Boundary terms in a cluster bound for the ionic t–V model on a chain with triangles and four sites per cell at n = 1/2

Spinless fermions move on an infinite one-dimensional lattice with sites A, B, C and D in each cell. Each cell's bonds, with the far end's cell offset in brackets, are of three types:
  α: A–B, A–B(1)
  β: B–C, B–D
  γ: C–D
Coordination numbers are 2 for A, C and D, and 4 for B.

  H = Σ_bonds [−t T_ij + V q_i q_j] + Σ_sites ε q_i,

with T_ij = c†_i c_j + h.c. and q_i = n_i − ½. Here t = 1 and V = 0.5; ε = 0.5 on A; ε = −0.5 on B, C and D. There are n = 1/2 fermions per site, or 2 per cell, and e is the ground-state energy per site.

Take the cluster A0 B0 C0 D0 B1 C1, with sites numbered 1 to 6 in that order. Sites are named by position, so B1 is site B of cell 1. Which equalities between the means of equivalent operators raise its lower bound on e most, once the weights of H's own terms are optimized?

Bounds are rounded outwards (lower ones down, upper ones up). Gaps and percentages come from the printed numbers.

Averaging a ground state over the lattice's symmetries keeps its energy and gives equivalent terms equal means. The equivalent sites are C ~ D. So if a cluster operator h has the same total coefficient, for each type of term, as one cell of H − μ Σ q_i, then 4e = ⟨h⟩, which is at least the lowest level λ of h over all sectors of particle number. Each bound has its own best μ, and a cluster's means refer to a mixture of the lowest states of h with the right density. The cluster has the bonds α 12 15, β 23 24 56, γ 34. Equal weights give
  h = −(T_12 + T_15 + T_34) − (2/3)(T_23 + T_24 + T_56) + 0.5(q_1 q_2 + q_1 q_5 + q_3 q_4) + (1/3)(q_2 q_3 + q_2 q_4 + q_5 q_6) + 0.5 q_1 − 0.25(q_2 + q_5) − (1/3)(q_3 + q_4 + q_6) − μ[q_1 + 0.5(q_2 + q_5) + (2/3)(q_3 + q_4 + q_6)],
and e ≥ −0.86965 at μ ≈ 0.34. The largest sector has 20 states. Some of the means that should agree are (uncertified)
  q_2 −0.014, q_5 −0.032;
  q_3 −0.046, q_4 −0.046, q_6 0.161;
  T_12 0.766, T_15 0.572;
  q_1 q_2 −0.153, q_1 q_5 −0.093;
  T_23 0.297, T_24 0.297, T_56 0.778;
  q_2 q_3 −0.022, q_2 q_4 −0.022, q_5 q_6 −0.162.
The optimized weights, at μ = 0.43, round to
  h = −0.98 T_12 − 1.02 T_15 − 2(T_23 + T_24)/2 − T_34 + 0.93 q_1 q_2 + 0.07 q_1 q_5 + (q_2 q_3 + q_2 q_4)/2 + 0.5 q_3 q_4 + 0.07 q_1 − 0.8 q_2 − 0.13 q_5 − 1.86(q_3 + q_4)/2.
With 0, 1, 2, … fermions the lowest levels are about 1.98, −1.70, −3.060, −3.060, −3.059, −2.65, −0.74. The proved minimum gives e ≥ −3.06006/4 ≥ −0.76502. A separate certificate, not shown, has less rounded coefficients, and its own minimum over all particle numbers gives −0.76483.

Upper bounds come from trial states. Uncorrelated sites, filled at random so as to minimize just the on-site terms, have energy −13/96. A Hartree–Fock state with about equal densities on equivalent sites gives e ≤ −0.70898. Matrix-product states of bond dimension 16 and 40 give e ≤ −0.70987 and −0.70999. A gap is the distance from a lower bound to −0.70999, relative to the energy −13/96 + 0.70999 ≈ 0.57457 gained over the uncorrelated sites.

If operators F and G are equivalent in the lattice, a multiple of F − G may be added to h, and the best one forces ⟨F⟩ = ⟨G⟩. For the five types of operator whose means disagree most, among simple ones on up to three orbitals, imposing just the most violated relation gives
  T_45 − T_26, with mean 0.186: e ≥ −0.76212;
  T_16 − T_13, with mean 0.150: e ≥ −0.76169;
  q_2 T_16 − q_5 T_13, with mean 0.081: e ≥ −0.76123;
  q_1 T_23 − q_1 T_56, with mean 0.049: e ≥ −0.76301;
  q_1 T_45 − q_1 T_26, with mean 0.044: e ≥ −0.76350.
Each step below makes such trials and keeps the best, reoptimizing all coefficients. An arrow is a translation, and ~ another symmetry.
step | F | G | their sites | ⟨F⟩, ⟨G⟩ before | both after | lower bound | its rise as a share of the starting gap
1 | q_2 T_16 | q_5 T_13 | B0 A0 C1 ~ B1 A0 C0 | 0.062, −0.019 | 0.016 | −0.76123 | 6.6%
2 | T_16 | T_13 | A0 C1 ~ A0 C0 | −0.046, −0.189 | −0.137 | −0.75868 | 4.6%
3 | T_45 | T_26 | D0 B1 ~ B0 C1 | −0.053, −0.128 | −0.086 | −0.75820 | 0.9%
4 | T_13 | T_14 | A0 C0 ~ A0 D0 | −0.117, −0.168 | −0.136 | −0.75733 | 1.6%
5 | T_35 | T_26 | C0 B1 ~ B0 C1 | −0.048, −0.081 | −0.065 | −0.75701 | 0.6%

Optimizing the weights of H's terms imposes 9 relations and gives −0.76483. Whole families add to that:
family | more relations | lower bound | share of that gap closed
+ T_ij | 4 | −0.75701 | 14%
+ q_k T_ij | 30 | −0.75707 | 14%
+ q_k q_i q_j | 8 | −0.76192 | 5.3%
+ q_i q_j | 4 | −0.76443 | 0.7%
+ the families on up to two orbitals together | 8 | −0.75700 | 14%
+ the families on up to three orbitals together | 46 | −0.75699 | 14%
The single families' largest mismatches at the optimized weights are T_35 −0.027 against T_26 −0.213; q_2 T_16 0.062 against q_5 T_13 −0.019; q_1 q_5 q_6 0.006 against q_1 q_2 q_3 −0.002; q_3 q_5 −0.006 against q_2 q_6 −0.019.
The last row took <0.1 s from a warm start, and the five chosen relations reach 99.7% of its gain over their starting point.

The gap 0.04700 of the best bound splits among the terms of H by the difference of their uncertified means:
term | coefficient per site | mean in the bound | in the best trial state | part of the gap
q_i on A | 0.125 | −0.057 | −0.096 | −0.005
q_i on B | −0.125 | 0.146 | 0.158 | −0.002
q_i on C and D | −0.25 | −0.045 | −0.031 | −0.004
T_ij on α bonds | −0.5 | 0.675 | 0.583 | 0.046
q_i q_j on α bonds | 0.25 | −0.131 | −0.109 | 0.006
T_ij on β bonds | −0.5 | 0.229 | 0.202 | 0.014
q_i q_j on β bonds | 0.25 | −0.020 | −0.015 | 0.001
T_ij on γ bonds | −0.25 | 0.911 | 0.938 | −0.007
q_i q_j on γ bonds | 0.125 | −0.205 | −0.219 | −0.002

Result: −0.75699 ≤ e ≤ −0.70999, a gap of 8.2%. The lower bound comes from adding the families on up to three orbitals together, by a separate certificate that is not shown.